Bounds on the spin states of a dimer of corner-sharing t₂g ions with six electrons

The cluster has six orbitals and six electrons, with model parameters in eV:
- ion A: orbitals xz, yz and xy at ε = 0, with xz raised by 0.3; U = 3, J = 0.7
- ion B: orbitals xz, yz and xy at ε = −0.5, with xz raised by 0.3; U = 3, J = 0.7
Each atom has Σ εᵢnᵢ + U Σ nᵢ↑nᵢ↓, plus Kanamori's (U − 5J/2)nᵢnⱼ − 2J Sᵢ·Sⱼ + J(c†ᵢ↑c†ᵢ↓cⱼ↓cⱼ↑ + h.c.) for each pair of its orbitals. The hopping −t Σσ (c†ᵢσ cⱼσ + h.c.) has t = 0.2 for A(xz)–B(xz) and A(yz)–B(yz).

E(S) is this finite model's lowest energy with total spin S, measured from 4.5 eV, the rounded minimum without hopping. Which spin is lowest, and how much of the Hilbert space does a proof need?

Bounds are rounded outwards (lower ones down, upper ones up, after a tiny safety margin that can shift even round values). Unless stated otherwise, differences and percentages come from the printed numbers, and those marked ≤ are rounded up.

Write n(s) for an atom with n electrons and spin s. The atomic multiplets used below are
- A: 1(1/2) at 0; 2(1) at 0.9 and 1.2; 2(0) at 2.3 and 2.6; 3(3/2) at 3; 3(1/2) at 5.038, 5.1 and 6.562; 4(1) at 9.2 and 9.5; 4(0) at 10.6 and 10.9; 5(1/2) at 16.6
- B: 1(1/2) at −0.5; 2(1) at −0.1 and 0.2; 2(0) at 1.3 and 1.6; 3(3/2) at 1.5; 3(1/2) at 3.538, 3.6 and 5.062; 4(1) at 7.2 and 7.5; 4(0) at 8.6 and 8.9; 5(1/2) at 14.1

Sort the states of spin S into classes by the multiplet on each atom. If a state's parts have lengths xₖ, then ⟨H⟩ ≥ Σ fₖxₖ² − 2Σ τₖₗxₖxₗ, where fₖ is class k's atomic energy and τₖₗ, for l < k, is the norm of the hopping between two classes. So this comparison matrix's lowest eigenvalue bounds E(S) from below. H also conserves the parity of the electron count in each of {A(xz), B(xz)}, {A(yz), B(yz)}, A(xy) and B(xy), so each parity sector can have its own matrix, and E(S) is at least the least of their bounds. Numerically a lowest state lies in (even, even, odd, odd) for S = 0 and 3. There the matrix has 16 classes for S = 0 and one class for S = 3.

class | A B | f | τ to earlier rows, S = 0 | τ to earlier rows, S = 3 | x² at the bound, S = 0 | true weight
1 | 3(3/2) 3(3/2) | 0 | – | – | 0.989 | 0.989
2 | 2(1) 4(1) | 0.9 + 7.5 − 4.5 = 3.9 | 0.231 to 1 | no such state | 0.004 | 0.004
3 | 2(1) 4(1) | 1.2 + 7.2 − 4.5 = 3.9 | 0.231 to 1 | no such state | 0.003 | 0.003
4 | 3(1/2) 3(1/2) | 4.076 | 0.113 to 2, 0.113 to 3 | no such state | 0.00003 | 0.00003
5 | 3(1/2) 3(1/2) | 4.2 | 0.163 to 2, 0.163 to 3 | no such state | 0.00007 | 0.00004
6 | 4(1) 2(1) | 9.2 + 0.2 − 4.5 = 4.9 | 0.231 to 1, 0.113 to 4, 0.163 to 5 | no such state | 0.002 | 0.002
7 | 4(1) 2(1) | 9.5 − 0.1 − 4.5 = 4.9 | 0.231 to 1, 0.113 to 4, 0.163 to 5 | no such state | 0.002 | 0.002
8 | 3(1/2) 3(1/2) | 5.038 + 5.062 − 4.5 = 5.6 | 0.171 to 2, 0.0742 to 3, 0.171 to 6, 0.0742 to 7 | no such state | 0.00002 | <10⁻⁵
9 | 3(1/2) 3(1/2) | 6.562 + 3.538 − 4.5 = 5.6 | 0.0742 to 2, 0.171 to 3, 0.0742 to 6, 0.171 to 7 | no such state | 0.00002 | <10⁻⁵
10 | 2(0) 4(0) | 2.3 + 8.9 − 4.5 = 6.7 | 0.0650 to 4, 0.283 to 5, 0.0986 to 8, 0.0429 to 9 | no such state | <10⁻⁵ | <10⁻⁵
11 | 2(0) 4(0) | 2.6 + 8.6 − 4.5 = 6.7 | 0.0650 to 4, 0.283 to 5, 0.0429 to 8, 0.0986 to 9 | no such state | <10⁻⁵ | <10⁻⁵
12 | 3(1/2) 3(1/2) | 7.124 | 0.113 to 2, 0.113 to 3, 0.113 to 6, 0.113 to 7, 0.0650 to 10, 0.0650 to 11 | no such state | 0.00001 | 0.00001
13 | 4(0) 2(0) | 10.6 + 1.6 − 4.5 = 7.7 | 0.0650 to 4, 0.283 to 5, 0.0986 to 8, 0.0429 to 9, 0.0650 to 12 | no such state | <10⁻⁵ | <10⁻⁵
14 | 4(0) 2(0) | 10.9 + 1.3 − 4.5 = 7.7 | 0.0650 to 4, 0.283 to 5, 0.0429 to 8, 0.0986 to 9, 0.0650 to 12 | no such state | <10⁻⁵ | <10⁻⁵
15 | 1(1/2) 5(1/2) | 9.6 | 0.245 to 2, 0.245 to 3, 0.141 to 10, 0.141 to 11 | no such state | <10⁻⁵ | <10⁻⁵
16 | 5(1/2) 1(1/2) | 11.6 | 0.245 to 6, 0.245 to 7, 0.141 to 13, 0.141 to 14 | no such state | <10⁻⁵ | <10⁻⁵

With their entries unrounded, the matrices' lowest eigenvalues are at least −0.04944 and −0.00001. Next, keep all states below a cut in f. Alone they give an upper bound. Keeping their coupling to the rest, whose own block is replaced by floors from its comparison matrix, gives a lower bound. For S = 0 the cuts keep 1, 1, 74 and 160 of 175 states. The last row is a verified diagonalization, and the others took 1 s in all.

method | E(0) | E(1) | E(2) | E(3)
classes by charge alone | ≥ −0.1162 | ≥ −0.1160 | ≥ −0.0393 | ≥ −0.0001
classes by multiplet | ≥ −0.0496 | ≥ −0.0415 | ≥ −0.0251 | ≥ −0.0001
classes by multiplet and parity | ≥ −0.0495 | ≥ −0.0414 | ≥ −0.0250 | ≥ −0.0001
cut at 1 eV | [−0.0495, 0.0001] | [−0.0414, 0.0001] | [−0.0250, 0.0001] | [−0.0001, 0.0001]
cut at 3 eV | [−0.0495, 0.0001] | [−0.0413, 0.0001] | [−0.0246, 0.0001] | [−0.0001, 0.0001]
cut at 6 eV | [−0.0492, −0.0489] | [−0.0410, −0.0408] | [−0.0246, −0.0245] | [−0.0001, 0.0001]
cut at 10 eV | [−0.0492, −0.0490] | [−0.0410, −0.0409] | [−0.0246, −0.0245] | [−0.0001, 0.0001]
all states | [−0.04913, −0.04912] | [−0.04095, −0.04094] | [−0.02457, −0.02456] | [−0.00001, 0.00001]

For S = 0 the multiplet bound in the sector shown misses the last row's upper end by 0.00032 eV, or 0.65% of |E(0)|, which measures the gain from hopping. Making the true state's couplings between classes all negative accounts for 65% of the unrounded slack; that part is interference around loops of classes. The ground state is a singlet, and the triplet is 8.17 to 8.19 meV higher. Given its upper bound, the rows down to classes by multiplet already exclude the other spins shown. Successive intervals from S = 0 are in the ratio 1 : 2.00 : 3.00, where a Heisenberg coupling gives 1 : 2 : 3 and pure double exchange gives equal ones.

With every hopping scaled, the bound by multiplet and parity and a numerical eigenvector give these brackets.

factor | E(0) | E(1) | E(2) | E(3) | width/|E(0)|
0.25 | [−0.00308, −0.00306] | [−0.00256, −0.00255] | [−0.00154, −0.00153] | [−0.00001, 0.00001] | –
0.5 | [−0.01230, −0.01228] | [−0.01026, −0.01023] | [−0.00617, −0.00614] | [−0.00001, 0.00001] | ≤0.17%
1.5 | [−0.1122, −0.1105] | [−0.0944, −0.0921] | [−0.0575, −0.0552] | [−0.00001, 0.00001] | 1.5%
2 | [−0.2016, −0.1964] | [−0.1715, −0.1638] | [−0.1051, −0.0981] | [−0.00001, 0.00001] | 2.6%